At which order in the interaction does each density-matrix bound fail? FBO, (10e, 9o)

The model geometry is linear, with these bond lengths in Å: B–O 1.21; B–F 1.28. H is the Coulomb Hamiltonian of 10 electrons in the 9 active orbitals of a ¹A₁ CASSCF/cc-pVDZ solution, with 6 inner orbitals (4 a₁, 1 b₁, 1 b₂) kept full. The orbitals listed are the canonical Hartree–Fock orbitals of this H. This finite model is defined by its integrals in double precision, and its lower bounds say nothing about the continuum.

Orbitals (C2v labels; main atomic weights):
1 (a₁): σ(B–O); O 2s 71%, B 2p 14%
2 (a₁): σ(B–F); F 2p 72%, B 2p 12%
3 (a₁): σ on O; O 2p 81%, O 2s 10%
4 (b₁), 5 (b₂): π(B–O); O 2p 78%, B 2p 20%
6 (b₁), 7 (b₂): π*(B–O); B 2p 59%, O 2p 18%, non-valence 19%
8 (a₁): σ*(B–O, B–F); B 2s 60%, F 2p 7%, non-valence 16%
9 (a₁): σ*(B–O, B–F); B 2p 41%, O 2s 10%, non-valence 32%

The determinant Φ with occupations |222220000⟩ lies at −199.0798 hartree. E is H's lowest singlet eigenvalue, in millihartree (mEh) from there, and −E will be called the correlation energy. Now let F be Φ's Fock operator and H(λ) = F + λ(H − F), with integrals again in double precision. E(λ) is its lowest singlet eigenvalue minus ⟨Φ|H(λ)|Φ⟩. How do the lower bounds on E(λ)/λ² depend on λ?

Energy bounds are rounded outwards (lower ones down, upper ones up). The gaps and percentages that follow come from the printed numbers.

⟨H⟩ is linear in the one- and two-electron density matrices (the moments), so its minimum under conditions that every state obeys is a lower bound, here certified in interval arithmetic. The minimizing moments are called the optimum. With annihilators a, occupations n = a†a and their total N, ⟨B†B⟩ ≥ 0 for any linear combination B of monomials aa (D), a†a† (Q) or a†a (G). For aaa (T1) or a†aa (T2), the three-electron terms cancel in ⟨B†B + BB†⟩ ≥ 0. The moments are spin-invariant, and obey the sum rules ⟨X(N − 10)⟩ = ⟨XS_z⟩ = 0 for X = 1 or a†a.

The orbital energies are −1377, −1060, −655, −521, −521, 566, 566, 691, 1339 mEh. As λ → 0, E/λ² tends to the MP2 energy. In it, moving electrons i,j → a,b gives −c(x² + y² − xy)/Δ, with the repulsion integrals x = (i,a|j,b) and y = (i,b|j,a), the rise Δ in orbital energies, and c = 1, 2 or 4 orderings of the indices. The largest terms are:
4,5 → 6,7: (4,6|5,7) = 137 and (4,7|5,6) = 16, so −4×(137² + 16² − 137×16)/2174 = −31.0
4,4 → 6,6: (4,6|4,6) = 169, so −169²/2174 = −13.1
5,5 → 7,7: (5,7|5,7) = 169, so −169²/2174 = −13.1
3,4 → 6,8: (3,6|4,8) = 13 and (3,8|4,6) = 88, so −4×(13² + 88² − 13×88)/2433 = −11.1
3,5 → 7,8: (3,7|5,8) = 13 and (3,8|5,7) = 88, so −4×(13² + 88² − 13×88)/2433 = −11.1
3,4 → 6,9: (3,6|4,9) = 7 and (3,9|4,6) = 71, so −4×(7² + 71² − 7×71)/3081 = −6.0
3,5 → 7,9: (3,7|5,9) = 7 and (3,9|5,7) = 71, so −4×(7² + 71² − 7×71)/3081 = −6.0
From unrounded integrals, all terms add up to −130.20 (uncertified).

Bounds on E/λ², from above by the numerically exact full-CI state Ψ, with each gap as a share of that correlation energy. Pauli caps each spin orbital at one electron, and – was not solved.
λ | weight of Φ | upper | D+Pauli | DQ | DG | DQG | DQG+T1 | DQG+T1+T2
1/32 | 0.99995 | −130.199 | −112990 (86683%) | −642 (393%) | −141.77 (8.9%) | −133.76 (2.7%) | −131.828 (1.3%) | –
1/16 | 0.99981 | −130.212 | −57649 (44173%) | −640 (392%) | −141.88 (9.0%) | −133.80 (2.8%) | −131.851 (1.3%) | –
1/8 | 0.9992 | −130.2693 | −30011 (22938%) | −637 (389%) | −142.18 (9.1%) | −133.94 (2.8%) | −131.946 (1.3%) | −130.2715 (0.0017%)
1/4 | 0.9969 | −130.5066 | −16335 (12417%) | −644 (393%) | −143.03 (9.6%) | −134.44 (3.0%) | −132.330 (1.4%) | −130.5198 (0.010%)
1/2 | 0.9873 | −131.5172 | −9748 (7312%) | −680 (417%) | −145.81 (11%) | −136.32 (3.7%) | −133.89 (1.8%) | −131.6006 (0.063%)
1 | 0.945 | −136.272 | −6169 (4427%) | −785 (476%) | −156.8 (15%) | −144.13 (5.8%) | −140.60 (3.2%) | −136.795 (0.38%)
2 | 0.535 | −176.02 | −4168 (2268%) | −1763 (902%) | −232.0 (32%) | −194.64 (11%) | −186.08 (5.7%) | −180.03 (2.3%)
−1/2 | 0.9870 | −131.4939 | −15895 (11988%) | −769 (485%) | −143.44 (9.1%) | −136.65 (3.9%) | −134.16 (2.0%) | −131.5831 (0.068%)
−1 | 0.941 | −136.111 | −10720 (7776%) | −1220 (796%) | −154.32 (13%) | −148.36 (9.0%) | −143.52 (5.4%) | −136.939 (0.61%)
seconds at λ = 1 | – | – | 0.09 | 0.1 | 0.2 | 0.2 | 0.5 | 5.2

If a gap in E goes as λᵖ, then doubling λ multiplies the gap in E/λ² by 2ᵖ⁻².
conditions | λ | p
D+Pauli | 1/32 to 1/16 | 2 + log₂(57518.788/112859.801) = 1.0
DQ | 1/32 to 1/16 | 2 + log₂(509.788/511.801) = 2.0
DG | 1/32 to 1/16 | 2 + log₂(11.668/11.571) = 2.0
DQG | 1/32 to 1/16 | 2 + log₂(3.588/3.561) = 2.0
DQG+T1 | 1/32 to 1/16 | 2 + log₂(1.639/1.629) = 2.0
DQG+T1+T2 | 1/8 to 1/4 | 2 + log₂(0.0132/0.0022) = 4.6
To judge by these couplings: D+Pauli fails already at first order; DQ, DG, DQG and DQG+T1 get the second-order (MP2) term wrong; DQG+T1+T2 has an error that falls much faster than λ².

An eigenvalue is the least value of a condition's mean square over B with coefficients of norm 1. These are uncertified, like the moments below (– if above −10⁻⁵).
λ | 1/8 | 1/4 | 1/2 | 1 | 2 | −1/2 | −1
G at the DQ optimum | −0.028 | −0.11 | −0.40 | −1.2 | −3.0 | −0.43 | −1.9
T1 at the DQG optimum | −0.00003 | −0.00014 | −0.00063 | −0.0031 | −0.042 | −0.00042 | −0.0037
T2 at the DQG optimum | −0.00004 | −0.00019 | −0.00085 | −0.0048 | −0.053 | −0.00077 | −0.0068

At λ = 1/4, the DQ optimum violates G, for example on orbitals 4, 5 [π(B–O)] and 6, 7 [π*(B–O)]. Take B₁ = a†₇↑a₅↑, B₂ = a†₇↓a₅↓ and B₃ = a†₄↑a₆↑.
rounded mean of | Ψ | DQ
B₁†B₁ = n₅↑(1−n₇↑) = n₅↑ − n₅↑n₇↑ | 0.999 | 0.995
B₂†B₂ = n₅↓(1−n₇↓) = n₅↓ − n₅↓n₇↓ | 0.999 | 0.995
B₃†B₃ = (1−n₄↑)n₆↑ = n₆↑ − n₄↑n₆↑ | 0.001 | 0.005
B₁†B₂ = a†₅↑a₇↑a†₇↓a₅↓ = −a†₅↑a†₇↓a₇↑a₅↓ | 0.001 | 0.000
B₁†B₃ = a†₅↑a₇↑a†₄↑a₆↑ = a†₄↑a†₅↑a₇↑a₆↑ | −0.013 | −0.077
B₂†B₃ = a†₅↓a₇↓a†₄↑a₆↑ = a†₄↑a†₅↓a₇↓a₆↑ | −0.016 | −0.072
For B = B₁ + B₂ + 10B₃, the last column gives ⟨B†B⟩ = 0.995 + 0.995 + 100×0.005 + 2×0.000 − 20×0.077 − 20×0.072 = −0.490, against 1.520 in Ψ.

At λ = 1/4, the DQG optimum violates T1, for example on orbitals 2 [σ(B–F)], 6 [π*(B–O)] and 8, 9 [σ*(B–O, B–F)]. Take B₁ = a₈↑a₆↓a₂↑ and B₂ = a₉↑a₆↓a₂↑ (braces are anticommutators).
rounded mean of | Ψ | DQG
{B₁†, B₁} = n₂↑n₆↓n₈↑ + (1−n₂↑)(1−n₆↓)(1−n₈↑) = 1 − n₂↑ − n₆↓ − n₈↑ + n₂↑n₆↓ + n₂↑n₈↑ + n₆↓n₈↑ | 0.000186 | 0.000154
{B₂†, B₂} = n₂↑n₆↓n₉↑ + (1−n₂↑)(1−n₆↓)(1−n₉↑) | 0.000200 | 0.000120
{B₁†, B₂} = [n₂↑n₆↓ − (1−n₂↑)(1−n₆↓)]a†₈↑a₉↑ = −(1 − n₂↑ − n₆↓)a†₈↑a₉↑ | 0.000180 | 0.000158
In the last column the cross term's size exceeds the Cauchy–Schwarz limit √(0.000154×0.000120) = 0.000136. For B = B₁ − B₂, ⟨B†B + BB†⟩ = 0.000154 + 0.000120 − 2×0.000158 = −0.000042, against 0.000026 in Ψ.

At λ = 1/4, the DQG optimum violates T2, for example on orbitals 2 [σ(B–F)], 4 [π(B–O)] and 8, 9 [σ*(B–O, B–F)]. Take B₁ = a†₄↓a₈↑a₂↑ and B₂ = a†₄↓a₉↑a₂↑.
rounded mean of | Ψ | DQG
{B₁†, B₁} = n₂↑(1−n₄↓)n₈↑ + (1−n₂↑)n₄↓(1−n₈↑) = n₄↓ − n₂↑n₄↓ + n₂↑n₈↑ − n₄↓n₈↑ | 0.000187 | 0.000146
{B₂†, B₂} = n₂↑(1−n₄↓)n₉↑ + (1−n₂↑)n₄↓(1−n₉↑) | 0.000201 | 0.000112
{B₁†, B₂} = [n₂↑(1−n₄↓) − (1−n₂↑)n₄↓]a†₈↑a₉↑ = (n₂↑ − n₄↓)a†₈↑a₉↑ | 0.000180 | 0.000154
In the last column the cross term's size exceeds the Cauchy–Schwarz limit √(0.000146×0.000112) = 0.000128. For B = B₁ − B₂, ⟨B†B + BB†⟩ = 0.000146 + 0.000112 − 2×0.000154 = −0.000050, against 0.000028 in Ψ.

At λ = 2, the DQ optimum violates G, for example on orbitals 1 [σ(B–O)], 3 [σ on O] and 9 [σ*(B–O, B–F)]. Take B₁ = a†₉↓a₁↓ and B₂ = a†₁↑a₃↑.
rounded mean of | Ψ | DQ
B₁†B₁ = n₁↓(1−n₉↓) = n₁↓ − n₁↓n₉↓ | 0.916 | 0.015
B₂†B₂ = (1−n₁↑)n₃↑ = n₃↑ − n₁↑n₃↑ | 0.039 | −0.113
B₁†B₂ = a†₁↓a₉↓a†₁↑a₃↑ = a†₁↑a†₁↓a₉↓a₃↑ | 0.002 | 0.778
The last column's −0.113 for B₂ is already impossible, and the cross term makes it worse. For B = B₁ − B₂, ⟨B†B⟩ = 0.015 − 0.113 − 2×0.778 = −1.654, against 0.951 in Ψ.

At λ = −1, the DG optimum violates Q, for example on orbitals 4 [π(B–O)] and 6 [π*(B–O)]. Take B₁ = a†₆↑a†₆↓ and B₂ = a†₄↑a†₄↓.
rounded mean of | Ψ | DG
B₁†B₁ = (1−n₆↑)(1−n₆↓) = 1 − n₆↑ − n₆↓ + n₆↑n₆↓ | 0.9641 | 0.9590
B₂†B₂ = (1−n₄↑)(1−n₄↓) = 1 − n₄↑ − n₄↓ + n₄↑n₄↓ | 0.0067 | 0.0068
B₁†B₂ = a₆↓a₆↑a†₄↑a†₄↓ = a†₄↑a†₄↓a₆↓a₆↑ | 0.0776 | 0.0887
In the last column the cross term's size exceeds the Cauchy–Schwarz limit √(0.9590×0.0068) = 0.0808. For B = B₁ − 9B₂, ⟨B†B⟩ = 0.9590 + 81×0.0068 − 18×0.0887 = −0.0868, against 0.1100 in Ψ.

The DQ gap is 32 times the DG gap with repulsion (λ = 1), and 60 times it with attraction (λ = −1).